13 strictly correlated electrons in a Gaussian cloud

In continuous three-dimensional space, 13 electrons have a density ρ ∝ exp(−r²). Pairs at distance d repel with w = 1/d. V is the least mean repulsion of any plan, a joint distribution of the 13 positions with density ρ.

Bounds on V and on integrals are rounded outwards (lower ones down, upper ones up), and percentages come from the printed numbers unless stated otherwise. The tangent's constant term is rounded down.

For a closed-form bound, project each position stereographically to a unit vector X in four dimensions, with r = 1 on the equator. Then 1/d = cc′/|X − X′| for c² = 2/(1 + r²). By its tangent in |X − X′|² near 1.45², 1/|X − X′| is at least 0.7064 + 0.328 X·X′. The pair sums are squares of Σc and ΣcX less self-terms, and a mean square is at least the squared mean. With ∫ρc ≥ 12.51, ∫ρc² ≤ 12.60 and |∫ρcX| ≥ 0.64, this gives V ≥ ½[0.7064(12.51² − 12.60) + 0.328(0.64² − 12.60)] ≥ 48.8.

Upper bounds. The mean number N(r) within r is 1, 2, … at r = 0.490, 0.638, 0.753, 0.853, 0.948, 1.04, 1.14, 1.23, 1.34, 1.47, 1.62, 1.85. Cut ρ into 2600 thin shells of equal weight, deal them into 200 equally likely configurations, optimize each one's angles and rotate it at random. Placing electrons at N(r) = t, 1 + t, 2 + t, … for 0 < t < 1 gives V ≤ 52.034, the zigzag t, 2 − t, 2 + t, 4 − t, 4 + t, … gives 51.955, and annealing the deal gives 51.941 (10 s).

Lower bounds. Suppose w ≥ g = u(r) + u(r′) + Σ_{l≤L} K_l(r, r′) P_l(cos θ) at all radii and mutual angles θ, where each kernel K_l is positive semidefinite. Summed over all pairs and self-pairs, its term is a sum of squared multipole moments, which average at least those of ρ (zero for l > 0). So V ≥ 12∫ρu + ½∬ρρK₀ − ½Σ∫ρK_l(r, r). A semidefinite program finds g in 20 radial splines, and interval arithmetic checks it everywhere, lowering it slightly where needed. Gaps to the best plan are relative to its repulsion:
L | unknowns | V ≥ | gap | time | g at r = r′ = 1.1
0 | 210 | 37.824 | 27% | 5 s | 0.455
1 | 420 | 49.042 | 5.6% | 7 s | 0.641 + 0.279 cos θ
2 | 630 | 51.128 | 1.6% | 7 s | 0.698 + 0.364 cos θ + 0.120 P₂
3 | 840 | 51.846 | 0.18% | 8 s | 0.737 + 0.435 cos θ + 0.202 P₂ + 0.067 P₃
4 | 1050 | 51.885 | 0.11% | 11 s | 0.750 + 0.459 cos θ + 0.235 P₂ + 0.092 P₃ + 0.021 P₄
6 | 1470 | 51.886 | 0.11% | 16 s | 0.749 + 0.459 cos θ + 0.235 P₂ + 0.091 P₃ + 0.021 P₄
Terms of g under 0.0005 in size are left out.

So 51.886 ≤ V ≤ 51.941. What follows is uncertified. In the best plan, multipole fluctuations account for 3% of the unrounded gap (l = 0), 5% (l = 1), 5% (l = 2), 8% (l = 3) and 8% (l = 4). The rest is any other l, w − g on the plan's pairs, and discretization.

The bound's derivative approximates the Kantorovich potential v = δV/δρ; a trap −v would balance the repulsion. The last three columns are averages over the best plan, for an electron at r and for the count within r:
r | N(r) | ρ | v − v(2.3) | r² × outward force | distance to nearest neighbour | count's variance
0.28 | 0.20 | 2.2 | 6.72 | 0.18 | 0.85 | 0.2
0.41 | 0.61 | 2.0 | 6.38 | 0.51 | 0.84 | 0.2
0.63 | 1.94 | 1.6 | 5.61 | 1.58 | 0.88 | 0.3
0.78 | 3.26 | 1.3 | 4.99 | 2.62 | 0.93 | 0.2
0.9 | 4.49 | 1.0 | 4.47 | 3.53 | 0.95 | 0.7
1 | 5.56 | 0.86 | 4.04 | 4.29 | 0.97 | 0.4
1.2 | 7.66 | 0.55 | 3.20 | 5.81 | 1.1 | 0.5
1.3 | 8.62 | 0.43 | 2.81 | 6.50 | 1.1 | 0.6
1.4 | 9.49 | 0.33 | 2.43 | 7.10 | 1.1 | 0.2
1.6 | 10.88 | 0.18 | 1.75 | 8.15 | 1.2 | 0.4
2 | 12.40 | 0.043 | 0.645 | 9.56 | 1.5 | 0.3
2.3 | 12.82 | 0.012 | 0 | 10.20 | 1.8 | 0.2

How closely the rounded series for g follow w at r = r′ = 1.1:
θ | w | L = 1 | L = 2 | L = 4 | L = 6
15° | 3.482 | 0.910 | 1.158 | 1.493 | 1.491
30° | 1.756 | 0.883 | 1.088 | 1.325 | 1.323
45° | 1.188 | 0.838 | 0.985 | 1.109 | 1.108
60° | 0.909 | 0.781 | 0.865 | 0.904 | 0.903
75° | 0.747 | 0.713 | 0.744 | 0.746 | 0.746
90° | 0.643 | 0.641 | 0.638 | 0.640 | 0.639
105° | 0.573 | 0.569 | 0.556 | 0.572 | 0.571
120° | 0.525 | 0.502 | 0.501 | 0.525 | 0.524
150° | 0.471 | 0.399 | 0.458 | 0.470 | 0.469
180° | 0.455 | 0.362 | 0.454 | 0.455 | 0.455

Each program's dual is a relaxed pair distribution. In any plan 13 + 2⟨Σ_{i<j} P_l(cos θ)⟩ is a mean square, but these distributions need to keep it nonnegative only for l ≤ L:
l | L = 1 | L = 2 | L = 4 | L = 6 | plan
1 | 0.3 | 0.02 | 0.04 | 0.04 | 0.03
2 | −61 | 1.6 | 1.0 | 1.1 | 1.1
3 | 31 | −52 | 2.9 | 3 | 2.9
4 | 63 | 70 | 2.1 | 1.7 | 0.9
5 | −7 | 1.6 | 20 | 22 | 24
6 | −22 | 43 | 33 | 35 | 25